Where the heavier nuclei go in HeH₄⁵⁺ as a piece of the square lattice

Sites 1–5 are fixed in the xy plane at (0,0), (0,1), (0,2), (1,2) and (2,2), in units of 1.6. Arrangement I has He on 1; II has He on 2; III has He on 3. The other sites hold protons. An electron in ℝ³ has H = −½Δ − Σ Zᵢ/rᵢ in atomic units, Zᵢ being the 5 charges and rᵢ its distances to them. How do I, II and III rank by the ground energy E, and by E + U with the nuclear repulsion U?

Bounds are rounded outwards (lower ones down, upper ones up). Differences and the percentage come from the printed bounds.

First, each one's point group, its repulsion, and the upper bound from an atomic orbital exp(−Zᵢrᵢ) on the best site:
I (Cs): U = 5/1.6 + 1/√5.12 + 3/3.2 + 3/√12.8 + 2/√20.48 is in [5.78490, 5.78491]. Site 1 feels the potential 1/1.6 + 1/3.2 + 1/3.58 + 1/4.53 ≈ 1.44, and gives E ≤ −3.43.
II (Cs): U = 6/1.6 + 2/√5.12 + 2/3.2 + 3/√12.8 + 1/√20.48 is in [6.31837, 6.31838]. Site 2 feels the potential 2/1.6 + 1/2.26 + 1/3.58 ≈ 1.97, and gives E ≤ −3.96.
III (C₂v): U = 6/1.6 + 1/√5.12 + 4/3.2 + 2/√12.8 + 1/√20.48 is in [6.22192, 6.22193]. Site 3 feels the potential 2/1.6 + 2/3.2 ≈ 1.88, and gives E ≤ −3.86.

By Lieb's monotonicity theorem, E can't fall if none of the 10 distances shrinks. No matching of equal nuclei does that for any two of I, II and III.

Write E = −k²/2. Relative to −½Δ + k²/2, each k/rᵢ has the eigenvalue 1/n on the nth shell of Sturmians (hydrogen orbitals with exponent k) about its site. Raising these to 1/(N+1) past shell N can only strengthen the attraction, and dropping them only weaken it, so finite matrices enclose E (Birman–Schwinger). The table has these enclosures, and how many of the 3 pairs they order.
N | I | II | III | by E | by E+U | time
2 | [−5.58, −2.37] | [−5.60, −2.64] | [−5.59, −2.65] | 0 | 0 | 80 ms
4 | [−4.12, −2.94] | [−4.34, −3.49] | [−4.32, −3.40] | 0 | 0 | 0.1 s
6 | [−3.73, −3.24] | [−4.11, −3.79] | [−4.07, −3.75] | 2 | 0 | 0.2 s
8 | [−3.62, −3.38] | [−4.05, −3.91] | [−4.00, −3.85] | 2 | 0 | 0.6 s
11 | [−3.557, −3.458] | [−4.019, −3.960] | [−3.967, −3.907] | 2 | 0 | 4.0 s

N = 11 leaves open II/III in E, and I/II, I/III, II/III in E + U. The ground state is invariant under its point group, and the same shells give a floor ρ under the second invariant level. So an invariant Gaussian trial function with variance σ² has Temple's E ≥ ⟨H⟩ − σ²/(ρ − ⟨H⟩).
I: 410 functions (22 s) give E ≤ ⟨H⟩ ≤ −3.516873 and σ² ≤ 0.000105; with ρ = −2.93, E(I) ≥ −3.516873 − 0.000105/0.586873 ≥ −3.51706.
II: 410 functions (18 s) give E ≤ ⟨H⟩ ≤ −3.996235 and σ² ≤ 0.000154; with ρ = −2.9, E(II) ≥ −3.996235 − 0.000154/1.096235 ≥ −3.99638.
III: 224 functions (10 s) give E ≤ ⟨H⟩ ≤ −3.943537 and σ² ≤ 0.000120; with ρ = −2.76, E(III) ≥ −3.943537 − 0.000120/1.183537 ≥ −3.94364.

With the best bounds above, the differences in E are III − II in [0.05259, 0.05285] and I − III in [0.42647, 0.42677]. So II < III < I. The widest enclosure is 0.039% of the least difference between II and I, 0.479175. The differences in E + U are III − I in [0.01024, 0.01056] and II − III in [0.04359, 0.04387]. So I < III < II.